Building the Kantorovich potential of four electrons on 11 sites of a face-centred cubic lattice

A finite lattice model has four electrons, at most two per site. With coordinates in units of 1/√2, the sites are A (1,0,0), B (0,1,0), C (2,1,0), D (1,2,0), E (2,0,1), F (1,1,1), G (0,2,1), H (2,2,1), J (1,3,1), K (1,0,2), L (2,1,2). The Coulomb pair energy 36/r is rounded to w = 36, 25, 21, 18, 16 at squared distances r² = 1, 2, 3, 4, 5. A pair on one site has w = 110. The mean occupations are ρ = A 0.4, B 0.2, C 0.5, D 0.5, E 0.4, F 0.5, G 0.6, H 0.1, J 0.2, K 0.5, L 0.1. A plan is a mixture of configurations (lists of occupied sites) with these means, and V is the least mean repulsion of any plan. No quantum state with these occupations has less.

The pair energies are
    A   B   C   D   E   F   G   H   J   K   L
A 110  36  36  25  36  36  21  21  16  25  21
B     110  25  36  21  36  36  21  21  21  18
C         110  36  36  36  21  36  21  21  25
D             110  21  36  36  36  36  18  21
E                 110  36  18  25  16  36  36
F                     110  36  36  25  36  36
G                         110  25  36  21  21
H                             110  36  21  36
J                                 110  16  21
K                                     110  36
L                                         110

Given any potential u on the sites, call a configuration's repulsion minus its sum of u its net energy. If c is the lowest of the 880 net energies, averaging gives V ≥ c + Σ u_i ρ_i. Start from u = 0. The lowest configuration is BCJK, so V ≥ c = 25 + 21 + 21 + 21 + 21 + 16 = 125.

If every lowest configuration has at most k electrons in a set S, but ρ(S) > k, raising u on S by δ gains δ(ρ(S) − k), until a fuller configuration ties. Each step scans many sets for an S with a large gain. It lists the configurations that are lowest, then one that ties with them soonest and its present net energy.
1. S = ACDEFG has ρ = 2.9 but gets 1 from BCJK. AEGJ has 3 there, at 143, so δ = 18/2 = 9. Now u = (9, 0, 9, 9, 9, 9, 9, 0, 0, 0, 0), c = 116, V ≥ 142.1.
2. S = F has ρ = 0.5 but gets none from AEGJ, AGHK, BCJK. AFJK has 1 there, at 154 − 9 − 9 = 136, so δ = 20. Now u = (9, 0, 9, 9, 9, 29, 9, 0, 0, 0, 0), c = 116, V ≥ 152.1.
3. S = BCDFGH has ρ = 2.4 but gets at most 2 from AEGJ, AFJK, AGHK, BCJK. CFGK has 3 there, at 171 − 9 − 29 − 9 = 124, so δ = 8. Now u = (9, 8, 17, 17, 9, 37, 17, 8, 0, 0, 0), c = 100, V ≥ 155.3.
4. S = ABCDEFHKL has ρ = 3.2 but gets 3 from AGHK, BCJK, CFGK. ADFL has 4 there, at 175 − 9 − 17 − 37 = 112, so δ = 12. Now u = (21, 20, 29, 29, 21, 49, 17, 20, 0, 12, 12), c = 64, V ≥ 157.7.
5. S = ABCDEG has ρ = 2.6 but gets 2 from ADFL, ADHK, AGHK, BCHK, BCJK, CDFK, CFGK. ACGK has 3 there, at 145 − 21 − 29 − 17 − 12 = 66, so δ = 2. Now u = (23, 22, 31, 31, 23, 49, 19, 20, 0, 12, 12), c = 60, V ≥ 158.9.
6. S = E has ρ = 0.4 but gets none from ACGK, ACGL, ADFL, ADGL, ADHK, AGHK, BCHK, BCJK, CDFK, CDGK, CFGK. ADEG has 1 there, at 157 − 23 − 31 − 23 − 19 = 61, so δ = 1. Now u = (23, 22, 31, 31, 24, 49, 19, 20, 0, 12, 12), c = 60, V ≥ 159.3.

The lowest configurations can now be mixed into ρ, and such a plan attains the bound:
probability | configuration | repulsion | sum of u
0.2 | ADEG | 25 + 36 + 21 + 21 + 36 + 18 = 157 | 97
0.2 | BEFJ | 21 + 36 + 21 + 36 + 16 + 25 = 155 | 95
0.2 | CDFK | 36 + 36 + 21 + 36 + 18 + 36 = 183 | 123
0.1 | ACGL | 36 + 21 + 21 + 21 + 25 + 21 = 145 | 85
0.1 | AGHK | 21 + 21 + 25 + 25 + 21 + 21 = 134 | 74
0.1 | CDGK | 36 + 21 + 21 + 36 + 18 + 21 = 153 | 93
0.1 | CFGK | 36 + 21 + 21 + 36 + 36 + 21 = 171 | 111
Hence V = 0.2·157 + 0.2·155 + 0.2·183 + 0.1·145 + 0.1·134 + 0.1·153 + 0.1·171 = 159.3, which is 143.58 below the mean field, ½Σ_ij w_ij ρ_i ρ_j = 302.88. Relative to that 143.58, the gap was 24% initially, 12% after step 1, 2.8% after step 3 and 0.28% after step 5.

A state with this density exceeds V by its mean net energy above c. The next configurations are ADFK (1 above), ADGK (1 above), BCDK (1 above), BCEG (1 above), BCFK (1 above) and BCGK (1 above), which ties with one other. So any state with this density, quantum or classical, whose repulsion is at most 159.4 has at least 90% of its probability on the 18 lowest ones.